Delsarte–Yudin and Cohn–Woo three-point bounds for 8 particles on the sphere S⁵ with the logarithmic repulsion −ln r

N = 8 classical particles lie on the unit sphere in ℝ⁶, and r is the chord between two. The energy E sums −ln r over all 28 pairs, and E₀ is its minimum.

Bounds are rounded outwards (lower ones down, upper ones up). The percentages that pairs and triples leave or close come from the printed bounds.

With t = x·y = 1 − r²/2, a pair has f(t) = −½ ln(2 − 2t). The zonal polynomials of S⁵ are P₁ = t, P₂ = (6t² − 1)/5, P₃ = (8t³ − 3t)/5, P₄ = (80t⁴ − 48t² + 3)/35, … By the addition theorem, each structure factor S_k = 1 + (1/4) Σ_pairs P_k(t) is a sum of squares. For h = Σ c_k P_k,
E = 32 c₀ − 4 h(1) + Σ_pairs (f − h) + 4 Σ_(k≥1) c_k S_k,
so E₀ ≥ 32 c₀ − 4 h(1) if h ≤ f and c₁, c₂, … ≥ 0.

Where should h touch f? The uniform moments are ⟨t^j⟩ = 0, 1/6, 0, … If S₁ to S_m vanished, a particle's 7 partners would have Σ t^j = 8⟨t^j⟩ − 1 = −1, 1/3, −1, … up to j = m. Rule m, the Gauss or Radau quadrature for these sums, puts w partners at each root t of a polynomial. As f's derivatives are nonnegative, its Hermite interpolant there is an h ≤ f. Each has c_k ≥ 0, and proves E₀ ≥ 4 Σ w f. The last column is the rule's own 1 + Σ w P_(m+1)(t), which no real configuration can make negative. All entries are calculated from the unrounded t and w.
m | polynomial | t (w) | f(t) | lower bound | S_(m+1)
1 | 7t + 1 | −1/7 (7) | −0.4133 | −11.574 | −0.23
2 | (t + 1)(9t + 1) | −1 (0.25), −1/9 (6.75) | −0.6931, −0.3993 | −11.4731 | 1.2
At m = 3, 3t² + 15t + 2 has a root outside (−1, 1). Rule 2 has S₄ = 1.7, S₅ = 0.45, S₆ = 1.0, S₇ = 0.96, S₈ = 1.3, and nothing negative up to k = 14, so by duality those degrees add nothing.

For an explicit h of degree 2, round the nodes to −1, −0.1, −0.1 (doubled where h is tangent). Calculated unrounded and shown to 6 decimals, f's divided differences are
order 0: −0.693147, −0.394229, −0.394229
order 1: 0.332132, 0.454545
order 2: 0.136015
h = −0.693147 + 0.332132(t + 1) + 0.136015(t + 1)(t + 0.1)
= −0.347414 + 0.481749t + 0.136015t²
= −0.324745 + 0.481749 P₁ + 0.113346 P₂.
Here f − h = (t + 1)(t + 0.1)² f⁽³⁾(ξ)/6 ≥ 0, h(1) = 0.27035 and E₀ ≥ −11.474.

Could real particles follow rule 2? Call its shells A, B. The polynomials ℓ_a = Σ ℓ_ak P_k that are 1 on shell a and 0 on the others are −0.125 − 1.125 P₁, 1.125 + 1.125 P₁. Sums of their products would be uniform averages, so a pair in shell c, at t, would carry 8 Σ ℓ_ak ℓ_bk P_k(t)/n_k − ℓ_a(1)δ_bc − ℓ_b(1)δ_ac triangles with the other sides a and b, where n_k = 1, 6 counts harmonics. The table uses the unrounded t and ℓ.
ab on c | Gram determinant | count
AA on A | −4 | 0.938
AB on A | −1.235 | −1.688
BB on A | −0.049 | 8.438
AA on B | −1.235 | −0.063
AB on B | −0.049 | 0.313
BB on B | 0.96 | 5.438
The count is negative for AB on A and AA on B. The count is positive, although a negative determinant forbids the triangle, for AA on A, BB on A and AB on B.

For three distinct particles x, y, z let u = x·y, v = x·z, p = y·z − uv and q = (1 − u²)(1 − v²). The zonal polynomials of the azimuths about x become Q₀ = 1, Q₁ = p, Q₂ = (5p² − q)/4, Q₃ = (7p³ − 3pq)/4, Q₄ = (21p⁴ − 14p²q + q²)/8, Q₅ = (33p⁵ − 30p³q + 5pq²)/8, … Averaged over triples, M_k[i, j] = 6⟨u^i v^j Q_k⟩ + ⟨u^(i+j) (1 − u²)^k⟩ is positive semidefinite, by the same addition theorem, and the Gram determinant requires q ≥ p². A semidefinite program adds this up to total degree D, and interval arithmetic verifies its bound.
D | moments | nearest shells t (w) with w > 0.06, uncertified | lower bound | seconds
4 | 10 | −1 (0.2), −0.23 (1.8), −0.07 (5) | −11.4547 | 0.1
6 | 22 | −0.77 (0.4), −0.14 (4.7), 0 (1.9) | −11.4450 | 0.2
8 | 40 | −0.98 (0.1), −0.28 (2.7), −0.13 (0.9), −0.0003 (3.3) | −11.43535 | 0.4
10 | 66 | −1 (0.1), −0.28 (3), −0.02 (3.8), 0.17 (0.1) | −11.43425 | 0.8
12 | 101 | −1 (0.1), −0.27 (3.1), −0.01 (3.8) | −11.43402 | 2.8
14 | 146 | −1 (0.1), −0.28 (3.1), −0.01 (3.7) | −11.43381 | 6.1

The best of 1000 numerical descents has, numerically, the same distances around every particle. Its pairs lie at t = −1/3 (×12), 0 (×16), where f = −0.4904, −0.3466. Its verified energy gives −11.43381 ≤ E₀ ≤ −11.43015. Random positions average −8.167, so the correlation energy (the amount that the upper bound saves) is 3.263. Pairs alone leave 1.3% of the correlation energy. Triples close 42.8% of that at D = 4, 65.4% at D = 6, 87.9% at D = 8, 90.5% at D = 10, 91.0% at D = 12 and 91.5% at D = 14, leaving 0.11%.

At D = 6 the gain over pairs (uncertified) falls to 16% without M₁ and 24% without M₂. It stays above 95% without any one of q ≥ p², M₀ and M₃. At D = 14, S₁ to S₄ are 0, 0.018, 1.3, 1.4 in the relaxed optimum (where 0 means under 10⁻⁴) and 0, 0, 1.4, 1.2 in the trial. On the trial, the certificate's slack comes from M₂ (69%), penalized triangles (28%) and smaller terms (3%). No pair's slack can exceed the gap, so interval bounds on it show that a ground state has every r ≥ 0.5.